The shared deuteron in the enol of malonyl chloride

In the enol of malonyl chloride (SMILES O=C(Cl)/C=C(\O)Cl), let x be the part of the nuclei's displacement that changes sign when the deuteron moves from one O to the other, and y the accompanying part that does not, in mass-weighted units of 0.530 and 0.620 √u Å. In cm⁻¹, on the whole plane,

H = −59.9 ∂²/∂x² − 43.9 ∂²/∂y² + V(x) + 1920(y − x²)², V = −2081x² + 1086x⁴.

The surface was fitted to MP2/def2-TZVP energies near the valley, for |x| ≤ 1 (rms error 40 cm⁻¹); the rounded numbers define H. With other modes frozen and an approximate barrier, its splittings can be far from the molecule's. Bound the lowest levels that are even and odd in x, E₀ and E₁, and δ = E₁ − E₀. All claims are about this model, not about experiment.

Bounds, including intermediate ones, derived ones and any figure marked "at least", are rounded outwards (lower ones down, upper ones up). Percentages and values of δ come from the printed numbers.

The valley y = x² has minima of −996.9 at x = ±0.979. At each x, the motion in y is an oscillator with ground energy √(43.9·1920) ≥ 290.323. Replacing it by that number lowers H (Brattsev and Epstein's form of the Born–Oppenheimer bound). The remaining −59.9 d²/dx² + V has certified levels above −547.499 and −523.427, so E₀ and E₁ are at least −257.176 and −233.104.

The same oscillator state, f(x)exp(−a(y − x²)²/2) with a = √(1920/43.9), gives Born and Huang's upper bounds. Its dependence on x adds 2·59.9·ax² ≤ 792.3x² to V, and the levels are at most 180.107 and 322.352. Holding the Gaussian at y = 0.66 instead turns V into 836.352 − 4615.4x² + 3006x⁴, and gives 45.654 and 60.451.

For a convergent lower bound, set aside 0.2 of the spring as a fixed oscillator:

1920(y − x²)² = 384(y − 0.66)² + 1536S² − (384/0.8)(x² − 0.66)², S = y − 0.66 − (x² − 0.66)/0.8.

V plus the negative term is about −17231.63 + 4976.2x² + 606(x² − 5.3)². So H is two oscillators, with quanta 1091.9 and 259.67, plus squares. Bazley and Fox's S² ≥ SPS, with P the projector on products of N states in x, of one parity, and L in y, and the like for the other square, leaves a finite matrix. The upper ends are Ritz values in (N + 1) × (L + 1) states. Past 8 × 6, each row is the tightest on E₀ of three sizes tried.

N × L | E₀ | E₁ | δ | time
3 × 2 | [−9825, 2] | [−8649, 15] | [−8651, 9840] | 20 ms
4 × 3 | [−7454, −46] | [−6240, −19] | [−6194, 7435] | 20 ms
6 × 4 | [−2505, −55] | [−1427, −25] | [−1372, 2480] | 30 ms
8 × 6 | [−57.27, −56.54] | [−27.97, −27.09] | [28.5, 30.2] | 40 ms
11 × 8 | [−56.702, −56.650] | [−27.307, −27.236] | [29.34, 29.47] | 70 ms
11 × 14 | [−56.66159, −56.66116] | [−27.25023, −27.24996] | [29.41093, 29.41163] | 100 ms

This passes the adiabatic lower bound at 8 × 6. Relative to the zero-point energy 940, that bound is off by 21%, Born and Huang's by 25% and the fixed Gaussian's by 11%. For this model of the enol of malonyl chloride with a deuteron, the best bounds above give 29.41093 ≤ δ ≤ 29.41163. Differences of one-sided bounds are not bounds: the valley alone gives δ ≈ 24.072 (too low), Born and Huang's state gives δ ≈ 142.245 (too high) and the fixed Gaussian gives δ ≈ 14.797 (too low). E₀ lies below the saddle's energy plus the zero-point energy in y, by at least 340.

Gaps and ratios use the printed bounds unless stated. Intermediate decimals and uncertified values are each rounded from full precision.